Energy bounds for the spin-½ transverse-field Ising chain with silver-mean bonds

An infinite chain has spins Sₙ of length ½ (ħ = 1). A bond of type A adds −SˣₙSˣₙ₊₁ to H, and one of type B adds −0.5 SˣₙSˣₙ₊₁. Each site adds −0.75 Sᶻₙ. The letters are those of the infinite word that A → AAB, B → A generates. Bound the ground-state energy per site, e.

Bounds are rounded outwards (lower ones down, upper ones up). Gaps come from the printed bounds.

The word begins AABAABAAABAABAAABAABAABA. The letter counts transform by [[2, 1], [1, 0]], with leading eigenvalue 1 + √2, so A and B have frequencies √2/2 and (2 − √2)/2. Counting longer words in the substituted ones gives theirs likewise. Share each term equally among the windows of three spins that hold it. H is the sum of the windows' operators, so e is at least the mean of their lowest levels.

bonds | frequency | operator | lowest level
AA | −1 + √2 | −0.5 Sˣ₁Sˣ₂ − 0.5 Sˣ₂Sˣ₃ − 0.25 Sᶻ₁ − 0.25 Sᶻ₂ − 0.25 Sᶻ₃ | −0.4367
AB | (2 − √2)/2 | −0.5 Sˣ₁Sˣ₂ − 0.25 Sˣ₂Sˣ₃ − 0.25 Sᶻ₁ − 0.25 Sᶻ₂ − 0.25 Sᶻ₃ | −0.4130
BA | (2 − √2)/2 | −0.25 Sˣ₁Sˣ₂ − 0.5 Sˣ₂Sˣ₃ − 0.25 Sᶻ₁ − 0.25 Sᶻ₂ − 0.25 Sᶻ₃ | −0.4130

So e ≥ −0.4229.

On four spins equal shares give −0.4183. Shares may depend on the word, if they still add up along the chain. These optimized and rounded ones do better:

bonds | frequency | operator | lowest level
AAA | (−4 + 3√2)/2 | −0.26 Sˣ₁Sˣ₂ − 0.48 Sˣ₂Sˣ₃ − 0.26 Sˣ₃Sˣ₄ − 0.06 Sᶻ₁ − 0.32 Sᶻ₂ − 0.32 Sᶻ₃ − 0.05 Sᶻ₄ | −0.4230
AAB | (2 − √2)/2 | −0.26 Sˣ₁Sˣ₂ − 0.6 Sˣ₂Sˣ₃ − 0.18 Sˣ₃Sˣ₄ − 0.06 Sᶻ₁ − 0.36 Sᶻ₂ − 0.5 Sᶻ₃ − 0.01 Sᶻ₄ | −0.5068
ABA | (2 − √2)/2 | −0.14 Sˣ₁Sˣ₂ − 0.14 Sˣ₂Sˣ₃ − 0.14 Sˣ₃Sˣ₄ − 0.02 Sᶻ₁ − 0.2 Sᶻ₂ − 0.18 Sᶻ₃ − 0.01 Sᶻ₄ | −0.2208
BAA | (2 − √2)/2 | −0.18 Sˣ₁Sˣ₂ − 0.6 Sˣ₂Sˣ₃ − 0.26 Sˣ₃Sˣ₄ − 0.5 Sᶻ₂ − 0.36 Sᶻ₃ − 0.05 Sᶻ₄ | −0.4977

So e ≥ −0.4103.

From above, cut the chain into blocks in symmetrized ground states, so that cut bonds average to zero. For example, open blocks have ground energies −0.791 for A, −0.760 for B, −1.626 for AAA, −1.594 for AAB and −1.593 for ABA. Optimized cuts give e ≤ −0.392 for blocks of up to 2 spins, −0.4045 for 4, −0.4051 for 6, −0.4062 for 8, −0.4065 for 10, −0.4068 for 12 and −0.4071 for 14. With up to six, the main blocks are AAA (48.5% of the spins), AABAA (30.2%) and AA (21.3%). After 8 substitutions A and B become blocks of 1393 and 577 spins that tile the chain with the frequencies of A and B. On them, matrix-product states of bond dimension 16 have energies of at most −568.274 and −235.393, so the mean energy over the mean length gives e ≤ −0.40795.

In the optimized lower bounds below, each window may pass to the next any operator on their common spins, which can beat the shares printed above. A gap is the distance to −0.40795, as a fraction of |e| ≈ 0.40795.

spins | words | equal shares | gap | optimized | gap | time
3 | 3 | −0.4229 | 3.7% | −0.4150 | 1.7% | 0.1 s
4 | 4 | −0.4183 | 2.5% | −0.4101 | 0.53% | 0.1 s
5 | 5 | −0.4159 | 1.9% | −0.40867 | 0.18% | 0.3 s
6 | 6 | −0.4144 | 1.6% | −0.40828 | 0.081% | 1 s

Hence −0.40828 ≤ e ≤ −0.40795. The lower bound comes from the optimized windows of six spins in this table, by a separate certificate that is not printed.